Casimir bounds for Cu₆ as a triangle with a dangling site on each vertex

All 6 sites are Cu²⁺ (s = 1/2). H = Σ J Sᵢ·Sⱼ over 6 bonds (model values, cm⁻¹):
J = 60 on 1–2, 1–3, 2–3
J = 10 on 1–4, 2–5, 3–6
Bound E₀, the lowest of its 64 energies, by splitting H into solvable pieces.

Bounds are rounded outwards (lower ones down, upper ones up). Gaps, the slack and its shares come from the printed numbers.

If H is a sum of pieces, E₀ is at least the sum of their lowest eigenvalues. S(A) sums the spins on the sites A, so S(A)² = Σ s(s+1) + 2Σ Sᵢ·Sⱼ. Two such spins of sizes a and b, coupled to c (written a ⊗ b → c), have S(A)·S(B) = [c(c+1) − a(a+1) − b(b+1)]/2. Images are under the 6 symmetries generated by (2 3)(5 6) and (1 2)(4 5).

Minimizing each bond, E₀ ≥ −3×60×(1/2)×(1/2 + 1) − 3×10×(1/2)×(1/2 + 1) = −157.5. That would need S₁·S(2,3,4) = −3×0.75 = −2.25, below its minimum −1.25.

A star is a site with some of its neighbours. A linear program shares the couplings among stars:
  10 S₁·S(2,3,4) ≥ −10×(1/2)×(3/2 + 1) = −12.5; likewise S₂·S(1,3,5) and S₃·S(1,2,6)
  20 S₁·S(2,3) ≥ −20×(1/2)×(1 + 1) = −20; likewise S₂·S(1,3) and S₃·S(1,2)
Pairs in several pieces get their full J: 2×20 + 2×10 = 60 on 1–2 (and pairs equivalent by symmetry). So E₀ ≥ −3×12.5 − 3×20 = −97.5. No weights do better: ⟨Sᵢ·Sⱼ⟩ = −0.5 on 1–2, 1–3, 2–3; −0.25 on 1–4, 2–5, 3–6 obeys all such inequalities at this energy. But it makes S(1,2,3)² = 2.25 + 2×(−3×0.5) = −0.75, below its minimum 0.75.

Adding triangles:
  10 S₁·S(2,3,4) ≥ −10×(1/2)×(3/2 + 1) = −12.5; likewise S₂·S(1,3,5) and S₃·S(1,2,6)
  20 S(1,2,3)² ≥ 20×(1/2)×(3/2) = 15
Pairs in several pieces get their full J: 40 + 2×10 = 60 on 1–2 (and pairs equivalent by symmetry). Subtract the squares' s(s+1) terms, 60×0.75 = 45. So E₀ ≥ −3×12.5 + 15 − 45 = −67.5.

S(A)², S(B)² and S(A)·S(B) commute, so mixed pieces are solvable too, bonded or not:
  10 S₁·S(2,3,4) + (5/3) S(2,3,4)² is least at 1/2 ⊗ 3/2 → 1: 10×(−5/4) + (5/3)×(15/4) = −25/4 [3 images]
  (35/2) S(1,2,3)² ≥ (35/2)×(1/2)×(3/2) = 105/8
  −(10/3) S₄·S(2,3) + (5/6) S(2,3)² is least at 1/2 ⊗ 1 → 3/2: −(10/3)×(1/2) + (5/6)×2 = 0 [3 images]
Pairs in several pieces get their full J: 35 + 2×10 + 10/3 + 5/3 = 60 on 1–2; 10/3 − 10/3 = 0 on 1–5 (and pairs equivalent by symmetry). Subtract the squares' s(s+1) terms, (145/2)×(3/4) = 435/8. So E₀ ≥ −3×25/4 + 105/8 − 435/8 = −60.

Any state's mean energy bounds E₀ from above. A collinear state with 2, 3, 4 down frustrates 2–3 and gives −2×15 − 3×2.5 + 15 = −22.5. In a coupled state Sᵢ acts as gᵢS(A) (projection theorem), with g = 1 at first. Joining A to B adds the energy K times the product S(A)·S(B), where K = Σ J gᵢgⱼ over the bonds between them:
  Align S(1,5) to 1: g = 1/2.
  Align S(3,4) to 1: g = 1/2.
  S(3,4) with S₆, 1 ⊗ 1/2 → 1/2: product (0.75 − 2 − 0.75)/2 = −1, K = 10×(1/2) = 5, energy −5; g scales by (2 − 1)/0.75 = 4/3 and −1/3.
  S(1,5) with S(3,4,6), 1 ⊗ 1/2 → 1/2: product (0.75 − 2 − 0.75)/2 = −1, K = 60×(1/2)×(2/3) + 10×(1/2)×(2/3) = 70/3, energy −70/3; g scales by (2 − 1)/0.75 = 4/3 and −1/3.
  S(1,3,4,5,6) with S₂, 1/2 ⊗ 1/2 → 0: product (0 − 0.75 − 0.75)/2 = −0.75, K = 60×(2/3) + 60×(−2/9) + 10×(2/3) = 100/3, energy −25.
So E₀ ≤ −5 − 70/3 − 25 = −160/3, with S = 0.

method | certified E₀ | relative gap to −58.5977
6 bonds | ≥ −157.500 | 169%
+ 12 stars | ≥ −97.500 | 66%
+ 1 triangle | ≥ −67.500 | 15%
7 pieces as above | ≥ −60.000 | 2.4%
SDP, ⟨O†O⟩ ≥ 0 for O linear in the spins (4 moments, <0.1 s) | ≥ −90.001 | 54%
SDP, O quadratic (14 moments, <0.1 s) | ≥ −58.5978 | <0.001%
collinear | ≤ −22.500 | 62%
coupled | ≤ −53.333 | 9.0%
diagonalization (blocks ≤ 9, <0.1 s) | −58.5978 to −58.5977 | 0

Uncertified ⟨Sᵢ·Sⱼ⟩, averaged over images, in the ground state (coupled state in brackets): −0.244 (−0.222) on 1–2, −0.489 (−0.444) on 1–4. The last split's slack, −58.5977 + 60 = 1.4023, divides among its pieces by how far their means in that state (from unrounded correlations) exceed their minima:
piece | mean | minimum | share with images
17.5 S(1,2,3)² | 13.75 | 13.125 | 45%
10 S₁·S(2,3,4) + (5/3) S(2,3,4)² | −6.077 | −6.25 | 37%
−(10/3) S₄·S(2,3) + (5/6) S(2,3)² | 0.086 | 0 | 18%

Diagonalization finds S = 0 for the ground state. It puts other total spins, led by 1, above −54.073, so at least 4.5247 cm⁻¹ higher.